Moment hierarchy for the spin-1/2 Heisenberg model on a modulated triangular lattice, J = (1, −0.3, 0.3, 1)

Spins 1/2 sit on an infinite triangular lattice with a periodic pattern of couplings. Its 2D cell has three sites (A1, A2, B), and B(−1,1) is B shifted by (−1,1) cells. Each cell's nine bonds form four symmetry classes:
class 1, J₁ = 1: A1–A2 (making dimers)
class 2, J₂ = −0.3: A1–B(−1,1), A2–B(1,0) (making three-site paths)
class 3, J₃ = 0.3: A1–B, A1–B(0,1), A2–B, A2–B(0,1) (making one-dimensional strands)
class 4, J₄ = 1: A1–A2(−1,0), A1–A2(−1,1) (making chains)
H = Σ J Sᵢ·Sⱼ counts each bond once, with ħ = 1. Bound the ground-state energy per site, e.

Bounds and proved ranges are rounded outwards (lower ends down, upper ends up). Gaps and percentages come from the printed numbers.

Let c₁, c₂, c₃, c₄ be the means of ⟨S·S⟩ over each class. Then e = (1/3)c₁ − 0.2 c₂ + 0.4 c₃ + (2/3)c₄. Adding angular momenta shows −c₂ ≥ −1/4 on a bond, c₁ + c₃ + 2c₄ ≥ −3/2 on a four-arm star (A1, A2, B, A2(−1,0), A2(−1,1)) and c₁ + 2c₃ + 2c₄ ≥ −7/4 on a five-arm star (A1, A2, B, A2(−1,0), B(0,1), A2(−1,1)). Multiplying by 0.2, 4/15 and 1/15 and summing gives e ≥ −0.5667.

Any state bounds e from above. These repeat a unit along the given cell vectors, perhaps with commuting or disjoint gates on top, so that interval arithmetic can evaluate them on the infinite lattice.
optimized unit | repeated by | e ≤
twelve unentangled spins | (4,−2) (0,1) | −0.2875 + 10⁻⁶
twelve spins with 36 commuting gates exp(−iθSᶻSᶻ), one a bond, in local axes | (4,−2) (0,1) | −0.3788
one 16-site and two 1-site clusters | (3,−2) (0,2) | −0.3625
one 12-site cluster joined by three 4-site gates | (2,−1) (0,2) | −0.3898

The matrix ⟨P†Q⟩ over any list of operators is positive semidefinite in every state. A ground state averaged over symmetries keeps its energy, so entries can be equated under translations and 4 point operations, and many vanish or coincide by spin symmetries and time reversal. Optimizing over the remaining entries, or moments, is a semidefinite program, whose dual certificate is verified in interval arithmetic. Lists are centred on A1 and B, with 1 included, and reach is the sum of an operator's sites' distances from the centre, in bonds. For example, with A1, A2, B(−1,1) as sites 0 to 2, the matrix's real part, summed over components, includes
P \ Q | S₀ | S₁ | S₂ | iS₀×S₁ | iS₀×S₂
S₀ | 3/4 | c₁ | c₂ | −c₁ | −c₂
S₁ | c₁ | 3/4 | ⟨S₁·S₂⟩ | c₁ | 0
S₂ | c₂ | ⟨S₁·S₂⟩ | 3/4 | 0 | c₂
iS₀×S₁ | −c₁ | c₁ | 0 | 3/8 − (1/2)c₁ | (1/2)⟨S₁·S₂⟩
iS₀×S₂ | −c₂ | 0 | c₂ | (1/2)⟨S₁·S₂⟩ | 3/8 − (1/2)c₂

rung | operators added (how many at each centre) | moments | e ≥ | relative gap to −0.3898 | uncertified c₁, c₂, c₃, c₄ | seconds
1 | Sᵢ to reach 1 (7+7) | 12 | −0.8671 | 122% | −0.474, 0.471, −0.322, −0.729 | <0.1
2 | Sᵢ to reach 3 (37+37) | 72 | −0.8671 | 122% | −0.474, 0.471, −0.322, −0.729 | <0.1
3 | Sᵢ·Sⱼ on bonds to reach 3 (30+30) | 175 | −0.5558 | 43% | −0.446, 0.097, −0.128, −0.505 | <0.1
4 | Sᵢ×Sⱼ on bonds to reach 4 (42+42) | 481 | −0.4520 | 16% | −0.266, 0.154, −0.168, −0.398 | 0.3
5 | rank-2 SᵢSⱼ on bonds to reach 3 (30+30) | 481 | −0.4520 | 16% | −0.266, 0.154, −0.168, −0.398 | 0.3
6 | products of spins two steps apart to reach 2 (63+63) | 1073 | −0.4372 | 12% | −0.268, 0.145, −0.156, −0.385 | 1
7 | three-spin products to reach 2 (60+60) | 1333 | −0.4326 | 11% | −0.236, 0.142, −0.151, −0.397 | 2
8 | Sᵢ to reach 4 (61+61); Sᵢ·Sⱼ on bonds to reach 5 (72+72); Sᵢ×Sⱼ on bonds to reach 6 (90+90); rank-2 SᵢSⱼ on bonds to reach 5 (72+72); three-spin products to reach 3 (156+156) | 4454 | −0.4243 | 8.9% | −0.224, 0.140, −0.147, −0.394 | 32
Rank 2 is the symmetric traceless part of the tensor product, and pairs two steps apart get all three products. Three-spin products live on connected triples, as Sᵢ(Sⱼ·Sₖ) and Sᵢ·(Sⱼ×Sₖ). The levels of a two-arm star require 2c₄ ≥ −1, but rungs 1, 2 and 3 have −1.458, −1.458 and −1.010. Rung 4 has −0.796.

Starting from rung 7's −0.4326, each group of operators is either dropped or extended by one shell, and the extensions' gains were used to choose rung 8:
operators | e ≥ if dropped | next reach (how many) | moments | e ≥ if extended
Sᵢ | −0.4427 | 4 (61+61) | 1997 | −0.4314
Sᵢ·Sⱼ on bonds | −0.4330 | 4 (42+42) | 1459 | −0.4325
Sᵢ×Sⱼ on bonds | −0.4418 | 5 (72+72) | 1956 | −0.4284
rank-2 SᵢSⱼ on bonds | −0.4326 | 4 (42+42) | 1459 | −0.4326
products of spins two steps apart | −0.4376 | 3 (135+135) | 2140 | −0.4312
three-spin products | −0.4372 | 3 (156+156) | 2280 | −0.4272
Dropping Sᵢ costs most, 0.0101 or 24% of that rung's gap. Of the extensions that were run, that of three-spin products gains most, 0.0054 or 13% of that rung's gap. Adding Sᵢ·Sⱼ on bonds gained 0.3113 at first, but only 0.0004 of that is lost by dropping them now.

Rung 8 raises the −0.5667 worked out above to −0.4243, with a separate certificate that isn't printed. So −0.4243 ≤ e ≤ −0.3898, which is 0.1023 to 0.1368 below the unentangled state's −0.2875. Diagonalizing 18 sites with periods (3,−2) (0,2) gives an uncertified −0.4247, which the lower bound rules out for the infinite lattice. Minimizing and maximizing a mean under rung 7 and e ≤ −0.3898 bounds it too.
symmetry-averaged mean | rung 8, uncertified | best trial state | proved range
c₁ | −0.224 | −0.198 | −0.549 to 0.128
c₂ | 0.140 | 0.108 | −0.037 to 0.230
c₃ | −0.147 | −0.128 | not run
c₄ | −0.394 | −0.376 | −0.462 to −0.236
S·S on A1–A1(1,0) (2 steps) | 0.105 | not run | −0.142 to 0.230
S·S on A1–A1(0,1) (2 steps) | 0.197 | not run | ≥ −0.043
S·S on A1–A2(1,0) (3 steps) | −0.037 | not run | ≥ −0.354
S·S on A1–B(0,−1) (3 steps) | −0.096 | not run | not run
S·S on A1–A1(2,0) (4 steps) | 0.033 | not run | not run

At other values of J₂, rung 7 and a state with commuting gates, its repeating unit and angles chosen afresh for each row, give these bounds, beside the rung's uncertified means:
J₂ | e ≥ | e ≤ | relative gap | c₁ | c₂ | c₃ | c₄ | S·S on A1–A1(1,0)
−0.9 | −0.5003 | −0.4480 | 12% | −0.16 | 0.19 | −0.19 | −0.39 | 0.04
−0.7 | −0.4758 | −0.4231 | 12% | −0.18 | 0.18 | −0.18 | −0.39 | 0.06
−0.5 | −0.4530 | −0.3988 | 14% | −0.21 | 0.16 | −0.17 | −0.39 | 0.08
−0.1 | −0.4156 | −0.3653 | 14% | −0.28 | 0.11 | −0.13 | −0.40 | 0.14
0.1 | −0.4038 | −0.3566 | 13% | −0.32 | 0.05 | −0.10 | −0.39 | 0.16
0.5 | −0.4208 | −0.3642 | 16% | −0.39 | −0.18 | −0.03 | −0.33 | 0.17